A sum of squares for the XY model in a field on a square

Each site has a spin ½ with Pauli matrices X, Y, Z, and a string is a product of these. Enclose the lowest eigenvalue E₀ of
  (a) H = 3X₁X₂ + 3X₁X₄ + 3X₂X₃ + 3X₃X₄ + Y₁Y₂ + Y₁Y₄ + Y₂Y₃ + Y₃Y₄ − X₁ − X₂ − X₃ − X₄
  (b) H = −3X₁X₂ − 2X₁X₄ − 2X₂X₃ − X₃X₄ − 2Y₁Y₂ − 2Y₁Y₄ − 2Y₂Y₃ − 4Y₃Y₄ − 2Z₁ − 2Z₂ − 5Z₃ − 5Z₄

Bounds are rounded outwards (lower ones down, upper ones up). Unless stated otherwise, percentages come from the rounded numbers as printed.

(a) Giving each term its own lowest eigenvalue, E₀ ≥ −20. The aim is to write the energy as a constant plus squares A†A, whose means cannot be negative. H is unchanged by the site permutations (1 2 3 4) and (1 3). Average the ground state over the group that these generate, and write ≃ between operators that then have equal means. Then H ≃ 12X₁X₂ + 4Y₁Y₂ − 4X₁. In A†A, two strings with real coefficients leave a cross term only if they commute, and a relative factor i reverses that. Take
  A₁ = X₁X₄ − 2Y₃Y₄ − X₁ − X₄ + 2iX₁Y₃Z₄
    A₁†A₁ = 11 − 2X₄ − 2X₁ + 4Y₃Y₄ + 10X₁X₄ ≃ 11 − 4X₁ + 4Y₁Y₂ + 10X₁X₂
Let W = A₁†A₁, and compare it with the energy term by term:
operator | coefficient in W | in H
X₁X₂ | 10 | 12
Y₁Y₂ | 4 | 4
X₁ | −4 | −4
1 | 11 | 0
So H ≃ W − 11 + 2X₁X₂. As ⟨W⟩ ≥ 0 and no string's mean exceeds 1 in size, E₀ ≥ (−11 − 2) = −13.

For an upper bound, take these blocks side by side (unnormalized, with Z = 1 on ↑):
  5|↑↑⟩ − 6|↑↓⟩ + 6|↓↑⟩ − 5|↓↓⟩ on sites 1 and 4, with ⟨X₁⟩ = 60/61, ⟨Y₁⟩ = ⟨Y₄⟩ = 0, ⟨X₄⟩ = −60/61, ⟨X₁X₄⟩ = −1, ⟨Y₁Y₄⟩ = −11/61
  5|↑↑⟩ + 6|↑↓⟩ − 6|↓↑⟩ − 5|↓↓⟩ on sites 2 and 3, with ⟨X₂⟩ = −60/61, ⟨Y₂⟩ = ⟨Y₃⟩ = 0, ⟨X₃⟩ = 60/61, ⟨X₂X₃⟩ = −1, ⟨Y₂Y₃⟩ = −11/61
A term's mean is the product of its parts' means in the blocks. This gives ⟨H⟩ = 3·(60/61)·(−60/61) + 3·(−1) + 3·(−1) + 3·(60/61)·(−60/61) − 11/61 − 11/61 − 60/61 + 60/61 − 60/61 + 60/61 ≤ −12.1655.

Hence −13 ≤ E₀ ≤ −12.1655, a gap of 6.9% of the trial energy's depth below the spectrum's mean (at 0). Numerically (uncertified) E₀ ≈ −12.6495, so the upper bound has 58% of the slack.

(b) Term by term, E₀ ≥ −32. H is unchanged by the site permutation (1 2)(3 4). Average the ground state over the group that this generates, and write ≃ between operators that then have equal means. Then H ≃ −3X₁X₂ − 4X₁X₄ − X₃X₄ − 2Y₁Y₂ − 4Y₁Y₄ − 4Y₃Y₄ − 4Z₁ − 10Z₃. Take
  A₁ = 5 − 3X₁X₄ − 4Y₁Y₂ − 10Z₁ + 6iY₁X₂ − 2iX₁Y₂ − 4iX₁Y₄ − iX₁Z₂Y₃
    A₁†A₁ = 207 − 30X₁X₄ − 80Y₁Y₂ − 84Z₁ + 36Z₁X₂X₄ − 24Z₄ − 48Z₂ + 32Z₁Y₂Y₄ − 120X₁X₂ − 80Y₁Y₄ − 20Y₁Z₂Y₃ − 24Z₁Z₂ + 12Z₁Y₂Y₃ + 16Y₂Y₄ + 8Z₂Y₃Y₄ ≃ 207 − 30X₁X₄ − 80Y₁Y₂ − 132Z₁ + 36X₁Z₂X₃ − 24Z₃ + 12Y₁Z₂Y₃ − 120X₁X₂ − 80Y₁Y₄ − 24Z₁Z₂ + 12Z₁Y₂Y₃ + 16Y₁Y₃ + 8Z₁Y₃Y₄
  A₂ = 10 − 3X₁X₄ − 4Y₃Y₄ − 9Z₄ − 2iY₁X₄ + iX₃Y₄ − iY₂Z₃X₄ + iZ₁X₂Y₄
    A₂†A₂ = 213 − 60X₁X₄ − 80Y₃Y₄ − 180Z₄ − 12Z₁ + 6X₁X₃Z₄ + 16Y₁Y₃Z₄ − 8Z₃ − 36Y₁Y₄ − 18X₃X₄ − 18Y₂Z₃Y₄ − 18Z₁X₂X₄ + 4Y₁Y₂Z₃ + 4X₁X₂Z₄ + 2Y₂Y₃Z₄ + 2Z₁X₂X₃ − 2Z₁Z₂Z₃Z₄ ≃ 213 − 60X₁X₄ − 80Y₃Y₄ − 188Z₃ − 12Z₁ + 6X₁X₃Z₄ − 2Y₁Y₃Z₄ − 36Y₁Y₄ − 18X₃X₄ − 18X₁Z₂X₃ + 4Y₁Y₂Z₃ + 4X₁X₂Z₃ + 2Y₁Z₃Y₄ + 2Z₁X₂X₃ − 2Z₁Z₂Z₃Z₄
  A₃ = 4 − X₂X₃ − Y₁Y₄ + 2iX₁Y₄ + 3Z₁Z₂ − 2Y₁Y₃
    A₃†A₃ = 35 − 8X₂X₃ − 8Y₁Y₄ + 24Z₁Z₂ − 16Y₁Y₃ + 2Y₁X₂X₃Y₄ − 4Z₁ + 4Y₃Y₄ − 12Y₁Z₂Y₄ − 8Z₁Y₃Y₄ ≃ 35 − 8X₁X₄ − 8Y₁Y₄ + 24Z₁Z₂ − 16Y₁Y₃ + 2X₁Y₂Y₃X₄ − 4Z₁ + 4Y₃Y₄ − 12Z₁Y₂Y₃ − 8Z₁Y₃Y₄
Let W = A₁†A₁ + 2A₂†A₂ + A₃†A₃:
operator | in W | in 40H
X₁X₂ | −120 | −120
X₁X₄ | −30 + 2·(−60) − 8 = −158 | −160
X₃X₄ | 2·(−18) = −36 | −40
Y₁Y₂ | −80 | −80
Y₁Y₄ | −80 + 2·(−36) − 8 = −160 | −160
Y₃Y₄ | 2·(−80) + 4 = −156 | −160
Z₁ | −132 + 2·(−12) − 4 = −160 | −160
Z₃ | −24 + 2·(−188) = −400 | −400
X₁Z₂X₃ | 36 + 2·(−18) = 0 | 0
Y₁Z₂Y₃ | 12 | 0
Z₁Z₂ | −24 + 24 = 0 | 0
Z₁Y₂Y₃ | 12 − 12 = 0 | 0
Y₁Y₃ | 16 − 16 = 0 | 0
Z₁Y₃Y₄ | 8 − 8 = 0 | 0
X₁X₃Z₄ | 2·6 = 12 | 0
Y₁Y₃Z₄ | 2·(−2) = −4 | 0
Y₁Y₂Z₃ | 2·4 = 8 | 0
X₁X₂Z₃ | 2·4 = 8 | 0
Y₁Z₃Y₄ | 2·2 = 4 | 0
Z₁X₂X₃ | 2·2 = 4 | 0
Z₁Z₂Z₃Z₄ | 2·(−2) = −4 | 0
X₁Y₂Y₃X₄ | 2 | 0
1 | 207 + 2·213 + 35 = 668 | 0
So 40H ≃ W − 668 − 2X₁X₄ − 4X₃X₄ − 4Y₃Y₄ − 12Y₁Z₂Y₃ − 12X₁X₃Z₄ + 4Y₁Y₃Z₄ − 8Y₁Y₂Z₃ − 8X₁X₂Z₃ − 4Y₁Z₃Y₄ − 4Z₁X₂X₃ + 4Z₁Z₂Z₃Z₄ − 2X₁Y₂Y₃X₄. Thus E₀ ≥ (−668 − 2 − 4 − 4 − 12 − 12 − 4 − 8 − 8 − 4 − 4 − 4 − 2)/40 = −92/5 = −18.4.

For an upper bound, start from the state with X₁X₂ = Y₁Y₂ = Z₃ = Z₄ = 1. With c = cos θ and s = sin θ, U = exp(iθG/2) has U†PU = cP + i·sPG if P anticommutes with G. Apply U in turn for
  G = X₃Y₄, c₁ = 24/25, s₁ = 7/25
  G = X₁Z₂Y₃, c₂ = 24/25, s₂ = −7/25
  G = X₂Y₃, c₃ = 24/25, s₃ = −7/25
  G = Z₁X₂Y₄, c₄ = 24/25, s₄ = −7/25
Only products of the fixed strings have nonzero means in the starting state, so ⟨X₁X₂⟩ = c₂c₄ − s₁s₂s₄ = 14057/15625, ⟨X₁X₄⟩ = ⟨Z₁⟩ = 0, ⟨X₂X₃⟩ = −c₁c₂s₃ = 4032/15625, ⟨X₃X₄⟩ = −s₁c₂c₃c₄ + s₂c₃s₄ = −67368/390625, ⟨Y₁Y₂⟩ = c₃ = 24/25, ⟨Y₁Y₄⟩ = −s₁s₂c₄ − c₂s₄ = 5376/15625, ⟨Y₂Y₃⟩ = −s₂c₃c₄ − s₁c₂c₃s₄ = 129024/390625, ⟨Y₃Y₄⟩ = s₁ = 7/25, ⟨Z₂⟩ = s₂s₃c₄ + s₁c₂s₃s₄ = 37632/390625, ⟨Z₃⟩ = c₁c₂c₃ = 13824/15625, ⟨Z₄⟩ = c₁c₄ = 576/625. This gives ⟨H⟩ = −3·(14057/15625) − 2·(4032/15625) + 67368/390625 − 2·(24/25) − 2·(5376/15625) − 2·(129024/390625) − 4·(7/25) − 2·(37632/390625) − 5·(13824/15625) − 5·(576/625) ≤ −16.6556.

Hence −18.4 ≤ E₀ ≤ −16.6556, a gap of 10% of the trial energy's depth below the spectrum's mean (at 0). Numerically E₀ ≈ −17.3252, so the lower bound has 62% of the slack. Of the unrounded lower bound's slack in the ground state, in shares rounded to add up, the squares in turn hold 4%, 7%, 2%, and the leftover terms 87%.